Two electrons in a prolate quantum dot

Two electrons in a trap with frequencies 2.5, 2.5 and 1 have the relative Hamiltonian H = p² + ¼[6.25(x² + y²) + z²] + λ/r on ℝ³, in oscillator units, with λ = 2. E₁ ≤ E₂ ≤ … are its singlet levels that are even in z, with angular momentum 0 about that axis.

Bounds, including ρ, are rounded outwards (lower ones down, upper ones up). Gaps come from the printed numbers.

At λ = 0, the levels (i + ½) + 2.5(j + 1), with i even and j = 0, 2, …, begin with 3 at (0, 0), 5 at (2, 0), 7 at (4, 0), 8 at (0, 2) and 9 at (6, 0). The tangent 2/r ≥ 3/1.73 − r²/1.73³ takes 0.77254 off each squared trap frequency, leaving modes 0.4769 and 2.3404. So E₁ ≥ 4.312 from 1.7341 + 0.5 × 0.4769 + 1 × 2.3404 and E₂ ≥ 5.266 from 1.7341 + 2.5 × 0.4769 + 1 × 2.3404.

Trial functions are rᵏ Y(l, m = 0) exp(−0.4r²), with θ the angle from the z axis and |l| ≤ k ≤ D. H sends rᵏ to [l(l + 1) − k(k + 1)]rᵏ⁻² + λrᵏ⁻¹ + (1.6k + 2.4)rᵏ + (0.9225 − 1.3125 cos²θ)rᵏ⁺², and between l = 0, 2 and 4, cos²θ has diagonal 1/3, 11/21, 39/77 and couplings √(4/45) and √(16/245).

Levels rise with λ, and if Eₙ₊₁ ≥ ρ, a state with mean η < ρ and variance σ² proves Eₙ ≥ η − σ²/(ρ − η). So start from E₅ ≥ 9, and raise λ while the Ritz value of E₄ (D = 28) stays under that.
λ | Ritz values just below η | η − σ²/(ρ − η) | from here on
1.2 | 4.14, 5.74, 7.58 | 8.9048 − (2.0×10⁻¹⁰)/(9 − 8.9048) | E₄ ≥ 8.904

At λ = 2, take ρ = 8.904. On the lowest three Ritz vectors, each negative eigenvalue μ of H − ρ against (H − ρ)² gives one of Lehmann's lower bounds ρ + 1/μ, from E₃ down. E₁'s gap is relative to its Coulomb shift 1.78.
D | functions | E₃ | E₂ | E₁ | σ² for E₁ | gap | time
4 | 9 | [6.24, 9.16] | [4.77, 6.43] | ≤ 4.794 | 0.10 | – | 9 ms
6 | 16 | [6.43, 8.31] | [5.40, 6.27] | [4.768, 4.781] | 0.016 | 0.73% | 10 ms
8 | 25 | [7.37, 8.05] | [6.202, 6.233] | [4.77862, 4.77919] | 0.0020 | 0.032% | 20 ms
12 | 49 | [7.934, 7.965] | [6.22694, 6.22732] | [4.7790379, 4.7790425] | 1.9×10⁻⁵ | 0.00026% | 20 ms
16 | 81 | [7.96166, 7.96222] | [6.2272549, 6.2272587] | [4.779041554, 4.779041585] | 1.2×10⁻⁷ | 1.7×10⁻⁶% | 40 ms
For E₁ alone, ρ = 5.266 would have served too. E₁'s trial state has weights 0.7720, 0.2045, 0.0216, 0.0018, 0.0001 in l = 0, 2, 4, 6, 8, and under 0.0001 in each other l.